Sums of squares for the cluster chain in a symmetry-breaking field

Each site n ∈ ℤ has a spin ½, with Pauli matrices Xₙ, Yₙ, Zₙ, and

H = Σₙ [−XₙZₙ₊₁Xₙ₊₂ − 1.5 Xₙ − 0.5 Zₙ].

Bound the ground-state energy per site, e, by writing H as a constant plus squares.

Bounds are rounded outwards (lower ones down, upper ones up), but values after ≈ are rounded to the nearest. Gaps come from the printed numbers.

Term by term, e ≥ −3. Anticommuting terms do better: (−X₁Z₂X₃ − 1.5X₂)² = 3.25, which leaves −0.5Z₁, so e ≥ −0.5 − √3.25 ≥ −2.303.

A square A†A has a nonnegative mean, and a Pauli string's lies in [−1, 1]. Write ≃ for equality once summed over translates.
A = 7 − 5X₂ − 5X₁Z₂X₃ has A†A = 99 − 70X₂ − 70X₁Z₂X₃ ≃ 99 − 70X₁ − 70X₁Z₂X₃.
B = 3 − 2X₁ − 2Z₁ has B†B = 17 − 12X₁ − 12Z₁.
The summand of H is then ≃ (1/70) A†A + (1/24) B†B − 1783/840, so e ≥ −1783/840 ≈ −2.1226.

A better choice:
C = 4 − X₁ − Z₁ − 2X₂ − 2X₁Z₂X₃ has C†C = 26 − 8X₁ − 8Z₁ − 16X₂ + 4X₁X₂ + 4Z₁X₂ + 4Z₂X₃ − 16X₁Z₂X₃ ≃ 26 − 24X₁ − 8Z₁ + 4X₁X₂ + 8Z₁X₂ − 16X₁Z₂X₃.
D = 3X₁ + 3Z₁ − 5X₂ − 3iY₂X₃ has D†D = 52 − 30X₁X₂ − 30Z₁X₂ − 30Z₂X₃ ≃ 52 − 30X₁X₂ − 60Z₁X₂.
The summand of H is then ≃ (1/16) C†C + (1/120) D†D − 247/120, so e ≥ −247/120 ≈ −2.0583.

A better choice:
E = 1 − 7iY₂ + 7Z₂ + 8iX₁Y₂ − 9X₁Z₂ − 2iX₂Y₃ has E†E = 248 − 238X₁ − 242X₂ + 14Z₂ + 238X₁X₂ − 18X₁Z₂ + 28Y₂Y₃ − 36X₁Y₂Y₃ ≃ 248 − 480X₁ + 14Z₁ + 238X₁X₂ − 18X₁Z₂ + 28Y₁Y₂ − 36X₁Y₂Y₃.
F = 2 − Z₂ − 10iX₁Y₂ + 7X₁Z₂ − 9X₂X₃ − 3iX₂Y₃ has F†F = 244 − 14X₁ − 140X₂ − 4Z₂ − 54Z₃ + 20X₁X₂ + 28X₁Z₂ − 36X₂X₃ − 6Y₂Y₃ + 42X₁Y₂Y₃ − 180X₁Z₂X₃ ≃ 244 − 154X₁ − 58Z₁ − 16X₁X₂ + 28X₁Z₂ − 6Y₁Y₂ + 42X₁Y₂Y₃ − 180X₁Z₂X₃.
G = 8 − Z₂ − 4X₁Z₂ − 7X₂X₃ − 4iX₂Y₃ + 2X₂Z₃ − 4X₂Z₃X₄ has G†G = 166 + 8X₁ − 16Z₂ − 16X₃ − 56Z₃ − 16X₄ − 64X₁Z₂ − 112X₂X₃ + 32X₂Z₃ − 8Y₂Y₃ + 32X₃X₄ − 32X₁Y₂Y₃ − 64X₂Z₃X₄ ≃ 166 − 24X₁ − 72Z₁ − 80X₁X₂ − 32X₁Z₂ − 8Y₁Y₂ − 32X₁Y₂Y₃ − 64X₁Z₂X₃.
J = Z₂ − 2X₁Z₂ − 2X₂X₃ − 4iX₂Y₃ + 3X₂Z₃ has J†J = 34 − 4X₁ − 24X₃ − 16Z₃ + 8Y₂Y₃ − 16X₁Y₂Y₃ ≃ 34 − 28X₁ − 16Z₁ + 8Y₁Y₂ − 16X₁Y₂Y₃.
The summand of H is then ≃ 0.00135 E†E + 0.00444 F†F + 0.00313 G†G + 0.0022 J†J − 2.01254 − 0.03152 X₁ − 0.00082 Z₁ + 0.00014 X₁X₂ + 0.00014 X₁Z₂ − 0.00372 Y₁Y₂ − 0.00252 X₁Y₂Y₃ − 0.00048 X₁Z₂X₃, so e ≥ −2.05188, after subtracting the sizes of the leftover strings.

Matrix-product states of bond dimension χ give e ≤ −2.017000 (χ = 2) and −2.017014 (χ = 4 to 32). From its unrounded means, the best has ⟨E†E⟩ = 3.5, ⟨F†F⟩ = 2.55, ⟨G†G⟩ = 1.03 and ⟨J†J⟩ = 1.7. With their weights these contribute 0.0047 + 0.0113 + 0.0032 + 0.0037 = 0.0229 to its excess of about 0.0349 over −2.05188, and the leftover strings the rest. The best product state found has −1.925325, which puts the correlation energy at about 0.091689. Gaps to −2.017014 below are fractions of that.

A semidefinite program finds the best squares built from all strings, of limited length, in a window of sites, with leftover terms of H bounded by their size:

most factors | most sites spanned | window | strings | e ≥ | gap | time
1 | 1 | 4 | 13 | −2.582 | 616% | 0.02 s
1 | 1 | 12 | 37 | −2.582 | 616% | 0.04 s
2 | 2 | 4 | 40 | −2.0181 | 1.2% | 0.04 s
2 | 2 | 10 | 112 | −2.017054 | 0.044% | 0.5 s
2 | 3 | 6 | 100 | −2.017045 | 0.034% | 0.3 s
3 | 3 | 4 | 112 | −2.0181 | 1.2% | 0.2 s
3 | 3 | 6 | 208 | −2.017045 | 0.034% | 3 s
2 | 3 | 10 | 184 | −2.017016 | 0.0022% | 3 s

So −2.017016 ≤ e ≤ −2.017014. The lower bound comes from the row (2, 3, 10), by a separate certificate that is not printed.

uncertified mean | best row's optimum | trial state
XₙZₙ₊₁Xₙ₊₂ | 0.561 | 0.561
Xₙ | 0.813 | 0.813
Zₙ | 0.471 | 0.471
XₙXₙ₊₁ | 0.635 | 0.635
XₙZₙ₊₁ | 0.509 | 0.509
YₙYₙ₊₁ | 0.188 | 0.188
XₙYₙ₊₁Yₙ₊₂ | 0.219 | 0.219